The ground-state spin of Fe₆ as a singly bridged pair of triangles

All 6 sites are Fe³⁺ (s = 5/2). H = Σ J Sᵢ·Sⱼ over 7 bonds (model values, cm⁻¹):
J = 20 on 3–4
J = 10 on 1–2, 1–3, 2–3, 4–5, 4–6, 5–6
Without diagonalizing, which total spin from 0 to 15 has the least energy E(S)? M is the total Sᶻ.

Bounds are rounded outwards (lower ones down, upper ones up). Differences and the percentage come from the printed bounds.

Lieb–Mattis fails on the loop 1–2–3–1, with its 3 antiferromagnetic bonds. A best collinear state turns 2, 4 down and frustrates 1–3, 5–6, for an energy −500 + 2×125 = −250 and |M| = 5. Others tie with it at |M| = 0.

S(A) sums the spins on the sites A, and a ⊗ b → c gives the sizes of two spins and of their sum. In a coupled state Sᵢ acts as gᵢS(A) (projection theorem), with g = 1 at first. Joining A to B adds the energy K times the product S(A)·S(B), where K = Σ J gᵢgⱼ over the bonds between them:
  S₅ with S₆, 5/2 ⊗ 5/2 → 2: product (6 − 8.75 − 8.75)/2 = −5.75, K = 10, energy −57.5; g scales by 1/2 and 1/2.
  S₃ with S(5,6), 5/2 ⊗ 2 → 9/2: product (24.75 − 8.75 − 6)/2 = 5, K = 0, energy 0; g scales by (8.75 + 5)/24.75 = 5/9 and 4/9.
  S₁ with S₂, 5/2 ⊗ 5/2 → 2: product (6 − 8.75 − 8.75)/2 = −5.75, K = 10, energy −57.5; g scales by 1/2 and 1/2.
  S(1,2) with S₄, 2 ⊗ 5/2 → 9/2: product (24.75 − 6 − 8.75)/2 = 5, K = 0, energy 0; g scales by (6 + 5)/24.75 = 4/9 and 5/9.
  S(1,2,4) with S(3,5,6), 9/2 ⊗ 9/2 → 0: product (0 − 24.75 − 24.75)/2 = −24.75, K = 4×10×(2/9)×(5/9) + 20×(5/9)×(5/9) = 100/9, energy −275.
So min E ≤ −2×57.5 − 275 = −390, with S = 0. DMRG finds nothing lower, which leaves E(0) ≤ −390. Any sector with a lower bound above that is out.

Split H − 25M into solvable pieces, whose minima add up to a lower bound. M′ is a piece's own M:
  20 S₃·S₄ is least at 5/2 ⊗ 5/2 → 0: 20×(−8.75) = −175
  5 S(1,2,3)² − 25M′ is least at spin 3/2: 5×3.75 − 25×(3/2) = −18.75; likewise S(4,5,6)²
The pieces' fields total 25 on every site. Subtract the squares' s(s+1) terms, 262.5. The sum is −175 − 2×18.75 − 262.5 = −475, so at M = S, E(S) ≥ −475 + 25S. That reaches −390 at S ≈ 3.40, and excludes S ≥ 4.

A moment bound minimizes ⟨H⟩ requiring only ⟨O†O⟩ ≥ 0 for spin polynomials O of a given degree (at degree 3, scalars and vectors on connected sites), and that S² acts as S(S+1) in the moments used. Optimality adds two facts about a sector's lowest state: ⟨[H, Sᵢ·Sⱼ×Sₖ]⟩ = 0, and ⟨[O, [H, O]]⟩ ≥ 0 for O = Σ c Sᵢ·Sⱼ. Certified bounds on E(S) (costs are for S = 0), with a dash where one wasn't run:
S | multiplets | degree 1 (5 moments, <0.1 s) ≥ | degree 2 (33, <0.1 s) ≥ | + optimality (33, 0.1 s) ≥ | + degree 3 (83, 0.4 s) ≥ | trial ≤
0 | 111 | −437.51 | −390.01 | −390.01 | −390.01 | −390.00
1 | 315 | −432.51 | −385.02 | −385.01 | −384.80 | −384.63
2 | 475 | −422.51 | −375.04 | – | – | –
3 | 575 | −407.51 | −360.04 | – | – | –
The spins not listed are already excluded.

Degree 1 removes none; degree 2 removes S = 1, 2 and 3. E(0) is enclosed to 0.01 cm⁻¹ (0.0026% of 390). So the ground state has S = 0. The lowest level of another spin lies between −384.8 + 390 = 5.2 and −384.63 + 390.01 = 5.38 cm⁻¹ higher.

Uncertified, symmetrized ⟨Sᵢ·Sⱼ⟩ at S = 0 in the last relaxation (trial state in brackets), for one bond of each symmetry class: −5.75 (−5.75) on 1–2, −3.06 (−3.06) on 1–3, −7.64 (−7.64) on 3–4.